Critical couplings of the well e^(−r) + r²e^(−3r), from Birman–Schwinger traces

In the continuum in three dimensions, H = −∇² − g v(r) (ħ = 1, mass ½), with v(r) = e^(−r) + r²e^(−3r). Bound states with ℓ = 0 appear at couplings g₁ < g₂ < …. Bound the first two from the sums Tₙ = Σⱼ gⱼ⁻ⁿ, then repeat for v multiplied by e^(−r) and for v multiplied by r.

Bounds are rounded outwards (lower ones down, upper ones up). Percentages come from the printed numbers.

At zero energy the reduced radial function obeys f″ = −g v f. Starting from f(∞) = 1, it is regular when the Jost function D(g) = f(0) vanishes. In f = Σ(−g)ⁿfₙ, with f₀ = 1, each fₙ₊₁ is v fₙ integrated twice from infinity. With D = Σ(−g)ⁿdₙ:

v f₀ = e^(−r) + r²e^(−3r)
f₁ = e^(−r) + (2/27 + 4r/27 + r²/9)e^(−3r)
d₁ = 1 + 2/27 = 29/27 ≈ 1.074074
v f₁ = e^(−2r) + (2/27 + 4r/27 + 10r²/9)e^(−4r) + (2r²/27 + 4r³/27 + r⁴/9)e^(−6r)
f₂ = e^(−2r)/4 + (61/1728 + 17r/216 + 5r²/72)e^(−4r) + (19/17496 + 7r/1458 + r²/108 + 2r³/243 + r⁴/324)e^(−6r)
d₂ = 1/4 + 61/1728 + 19/17496 = 40085/139968 ≈ 0.2863869
d₃ ≈ 0.03388201, d₄ ≈ 0.002253412, d₅ ≈ 0.00009588920

Decimals are shown rounded, and later steps use unrounded values. D is the determinant Π(1 − g/gⱼ) of a positive kernel, so T₁ = d₁, T₂ = d₁T₁ − 2d₂, and so on by Newton's identities:

T₂ = 841/729 − 40085/69984 = 40651/69984 ≈ 0.5808613
T₃ ≈ 0.6238881 − 0.3076007 + 0.1016460 ≈ 0.4179334
T₄ ≈ 0.4488914 − 0.1663511 + 0.0363918 − 0.0090136 ≈ 0.3099185
T₅ ≈ 0.2309246

Positivity means Tₙ^(−1/n) < g₁ < Tₙ₋₁/Tₙ. By Bonferroni's inequalities, the first zero of D cut off at order n is a lower bound for odd n and an upper one for even n. A validated node count gives 1.3406836 < g₁ < 1.3406837, and brackets give each printed bound's relative error, from the middle of that interval.

n | Tₙ^(−1/n) | Tₙ₋₁/Tₙ | zero at order n
1 | 0.93 (31%) | none | 0.93 (31%)
2 | 1.312 (2.1%) | 1.85 (38%) | 1.72 (28%)
3 | 1.3375 (0.24%) | 1.390 (3.7%) | 1.326 (1.1%)
4 | 1.34025 (0.032%) | 1.3486 (0.59%) | 1.34154 (0.064%)
5 | 1.340620 (0.0047%) | 1.3421 (0.11%) | 1.340649 (0.0026%)

Four traces also define a 2×2 Ritz problem, (T₁ − gT₂)(T₃ − gT₄) = (T₂ − gT₃)², or g² − 16.83951g + 20.83429 = 0. Its roots G₁ ≈ 1.34459 and G₂ ≈ 15.495 give g₁ ≤ 1.3446, 2.0 times closer than T₃/T₄, and g₂ ≤ 15.50. Taking G₂⁻⁴ ≈ 0.0000173 out of T₄ raises that trace's bound from 1.340257 to g₁ ≥ 1.340275, which removes 4.2% of its error. Taking G₁⁻² ≈ 0.55312 out of T₂ gives g₂ ≥ 6.00, which is 16% below the node count's g₂ ≈ 7.1495.

For v multiplied by e^(−r):
v f₀ = e^(−2r) + r²e^(−4r)
f₁ = e^(−2r)/4 + (3/128 + r/16 + r²/16)e^(−4r)
d₁ = 1/4 + 3/128 = 35/128 = 0.2734375
v f₁ = e^(−4r)/4 + (3/128 + r/16 + 5r²/16)e^(−6r) + (3r²/128 + r³/16 + r⁴/16)e^(−8r)
f₂ = e^(−4r)/64 + (37/13824 + 13r/1728 + 5r²/576)e^(−6r) + (57/524288 + 21r/32768 + 27r²/16384 + r³/512 + r⁴/1024)e^(−8r)
d₂ = 1/64 + 37/13824 + 57/524288 = 260611/14155776 ≈ 0.01841022
d₃ ≈ 0.0005494463, d₄ ≈ 9.217175×10⁻⁶
T₂ = 1225/16384 − 260611/7077888 = 268589/7077888 ≈ 0.03794762
T₃ = 9400615/905969664 − 9121385/1811939328 + 84000650887/50960793600000 ≈ 0.006990595
T₄ ≈ 0.001911491 − 0.0006986242 + 0.0001502392 − 0.00003686870 ≈ 0.001326237
Then g² − 66.72948g + 323.1180 = 0, so 5.2402 ≤ g₁ ≤ 5.257 and, from T₂, 23.8 ≤ g₂ ≤ 61.5.

For v multiplied by r:
v f₀ = r e^(−r) + r³e^(−3r)
f₁ = (2 + r)e^(−r) + (8/81 + 2r/9 + 2r²/9 + r³/9)e^(−3r)
d₁ = 2 + 8/81 = 170/81 ≈ 2.098765
v f₁ = (2r + r²)e^(−2r) + (8r/81 + 2r²/9 + 20r³/9 + 10r⁴/9)e^(−4r) + (8r³/81 + 2r⁴/9 + 2r⁵/9 + r⁶/9)e^(−6r)
f₂ = (7/8 + r + r²/4)e^(−2r) + (1927/20736 + 727r/2592 + 109r²/288 + 5r³/18 + 5r⁴/72)e^(−4r) + (187/104976 + 19r/2187 + 13r²/648 + 41r³/1458 + 47r⁴/1944 + r⁵/81 + r⁶/324)e^(−6r)
d₂ = 7/8 + 1927/20736 + 187/104976 = 1628743/1679616 ≈ 0.9697115
d₃ ≈ 0.1913432, d₄ ≈ 0.02083273
T₂ = 28900/6561 − 1628743/839808 = 2070457/839808 ≈ 2.465393
T₃ ≈ 5.174282 − 2.035197 + 0.5740297 ≈ 3.713115
T₄ ≈ 7.79295710 − 2.39072029 + 0.40158456 − 0.08333092 ≈ 5.720490
Then g² − 9.023251g + 5.425929 = 0, so 0.64661 ≤ g₁ ≤ 0.6479 and, from T₂, 3.47 ≤ g₂ ≤ 8.38.

In these two cases node counts give g₁ ≈ 5.2417 and 0.64672, and g₂ ≈ 28.426 and 4.0552, so g₂/g₁ goes from 5.33 to 5.42 and 6.27. Bargmann's 1/T₁ now falls short of g₁ by 30% and 26%, and T₂^(−1/2) by 2.1% and 1.5%.